A quantum dot of 13 unit cubes in three layers

Layer 1:
· · A B
· C D ·
E · · ·

Layer 2:
· F G ·
H I J ·
K L · ·

Layer 3:
· · · ·
M · · ·
· · · ·

Layers are stacked along z, with x to the right and y up the page. Bound the lowest eigenvalue λ of the continuum −∇² in the union of A to M, with ψ = 0 on its surface. How is the kinetic energy shared between the directions?

Bounds, including the ranges in percent, are rounded outwards (lower ones down, upper ones up). Gaps and those ranges come from the printed bounds.

Enlarging the dot lowers λ, so the enclosing 4×3×3 box gives λ ≥ π²(1/16 + 1/9 + 1/9) ≥ 2.810. The ball of the same volume 13, with a radius just under 1.4587, lies lower too (Faber–Krahn), so λ ≥ π²/1.4587² ≥ 4.638. Along a wall-to-wall chord of length ℓ, the kinetic energy is at least π²/ℓ² per unit probability. Summed over the axis-parallel chords through a point, 1/ℓ² is 1/9 + 1/9 + 1/4 = 17/36 in I; 1/9 + 1/4 + 1/4 = 11/18 in H and J; 1/4 + 1/4 + 1/4 = 3/4 in A, D, G and K; 1/9 + 1/4 + 1 = 49/36 in F and L; 1/4 + 1/4 + 1 = 3/2 in C; 1/4 + 1 + 1 = 9/4 in B, E and M. So λ ≥ 17π²/36 ≥ 4.660.

A plane section, which costs at least its own lowest level (certified separately), can replace two of the chords. Each cube then pays for its section and for the chord normal to it.

normal | sections and their lower bounds | a cheapest cube | λ ≥
x | ADGJ 4.93; CFIL 8.10; EHKM 8.58; B 19.73 | J: 4.93 + π²/9 | 6.02
y | CDHIJM 4.66; ABFG 8.58; EKL 9.58 | I: 4.66 + π²/9 | 5.75
z | FGHIJKL 3.68; ABCD 8.58; E, M 19.73 | G: 3.68 + π²/4 | 6.14

The inscribed 1×2×2 box ADGJ gives λ ≤ 3π²/2 ≤ 14.81. A better trial state mixes the normalized ground states of four boxes, each extended by zero: u₁ on ADGJ (1×2×2, level 14.81), u₂ on CDIJ (2×1×2, level 14.81), u₃ on FGIJ (2×2×1, level 14.81) and u₄ on HIKL (2×2×1, level 14.81). Where they overlap, (∫uᵢuⱼ, ∫∇uᵢ·∇uⱼ) is (0.360, 2.67) for u₁u₂, u₁u₃ and u₂u₃; (0.114, 0.283) for u₂u₄; (0.101, 0.500) for u₃u₄. These are rounded to the safe side, and ψ = 9u₁ + 10u₂ + 10u₃ + 5u₄ has ∫ψ² ≥ 529.1 and ∫|∇ψ|² ≤ 6105.36, so λ ≤ 11.54.

Hersch's method gives each shared face its own number p, and adds p∫ψ² over that face to the energy on one side and −p∫ψ² on the other, which changes nothing in total. Each cube then separates into intervals with these Robin coefficients at their ends (∞ at walls), and λ is at least the lowest cube's level. The table gives each interval's two coefficients and its ground state, with rounded constants and coordinates measured within the cube, and adds up the exact levels, each rounded down.

cube | x ends: ground state | y | z | level ≥
A | (∞, 3.3): sin(2.49x) | (−0.7, ∞): sin(0.921(1−y)) | (∞, −0.4): sin(1.26z) | 6.22 + 0.84 + 1.59 = 8.65
B | (−3.3, ∞): sinh(3.29(1−x)) | (∞, ∞): sin(πy) | (∞, ∞): sin(πz) | −10.83 + 9.86 + 9.86 = 8.89
C | (∞, −0.5): sin(1.17x) | (∞, ∞): sin(πy) | (∞, −1.7): sinh(1.55z) | 1.35 + 9.86 − 2.42 = 8.79
D | (0.5, ∞): sin(1.84(1−x)) | (∞, 0.7): sin(1.92y) | (∞, −0.4): sin(1.26z) | 3.37 + 3.68 + 1.59 = 8.64
E | (∞, ∞): sin(πx) | (∞, ∞): sin(πy) | (∞, −3.3): sinh(3.29z) | 9.86 + 9.86 − 10.83 = 8.89
F | (∞, −0.8): sin(0.759x) | (−1.5, ∞): sinh(1.29(1−y)) | (∞, ∞): sin(πz) | 0.57 − 1.66 + 9.86 = 8.77
G | (0.8, ∞): sin(1.96(1−x)) | (−0.4, ∞): sin(1.26(1−y)) | (0.4, ∞): sin(1.79(1−z)) | 3.83 + 1.59 + 3.20 = 8.62
H | (∞, −1.3): sinh(0.978x) | (0.7, ∞): sin(1.92(1−y)) | (∞, 3.3): sin(2.49z) | −0.96 + 3.68 + 6.22 = 8.94
I | (1.3, 0.1): cos(1.01x − 0.91) | (2.1, 1.5): cos(1.65y − 0.91) | (1.7, ∞): sin(2.22(1−z)) | 1.01 + 2.70 + 4.94 = 8.65
J | (−0.1, ∞): sin(1.50(1−x)) | (∞, 0.4): sin(1.79y) | (0.4, ∞): sin(1.79(1−z)) | 2.26 + 3.20 + 3.20 = 8.66
K | (∞, −0.4): sin(1.26x) | (∞, −0.7): sin(0.921y) | (3.3, ∞): sin(2.49(1−z)) | 1.59 + 0.84 + 6.22 = 8.65
L | (0.4, ∞): sin(1.79(1−x)) | (∞, −2.1): sinh(2.03y) | (∞, ∞): sin(πz) | 3.20 − 4.12 + 9.86 = 8.94
M | (∞, ∞): sin(πx) | (∞, ∞): sin(πy) | (−3.3, ∞): sinh(3.29(1−z)) | 9.86 + 9.86 − 10.83 = 8.89

Hence λ ≥ 8.62, set by G, which beats the planes' 6.14. Subdividing tightens this. Each row below uses the optimal p on its grid for the lower bound, and Rayleigh–Ritz with piecewise triquadratic functions for the upper one. Graded parts grow as 1:3:5 from both ends.

parts per side | numbers p | functions | lower | upper | gap/upper | time
1 | 16 | 33 | 8.70 | 10.41 | 16% | 10 ms
2 equal | 220 | 507 | 9.21 | 10.15 | 9.3% | 40 ms
4 equal | 2128 | 5271 | 9.59 | 10.05 | 4.6% | 0.4 s
4 graded | 2128 | 5271 | 9.70 | 10.02 | 3.2% | 0.5 s
6 graded | 7596 | 19283 | 9.84 | 10.00 | 1.6% | 3.2 s

Let T be the ground state's kinetic energy along one axis. Multiplying that term by t is the same as dividing lengths along the axis by √t, and the new level is at most 10.00 + (t − 1)T.

axis | t | lower | upper | hence
x | 0.64 | 8.60 | 8.85 | T ≤ 3.89
x | 1.44 | 10.76 | 11.12 | T ≥ 1.72
y | 0.64 | 8.42 | 8.68 | T ≤ 4.39
y | 1.44 | 10.98 | 11.34 | T ≥ 2.22
z | 0.64 | 8.11 | 8.38 | T ≤ 5.25
z | 1.44 | 11.23 | 11.56 | T ≥ 2.79

With 9.84 ≤ λ ≤ 10.00, T is 17% to 40% of λ along x (the best trial state has 27.9%), 22% to 45% of λ along y (the best trial state has 32.9%) and 27% to 54% of λ along z (the best trial state has 39.2%).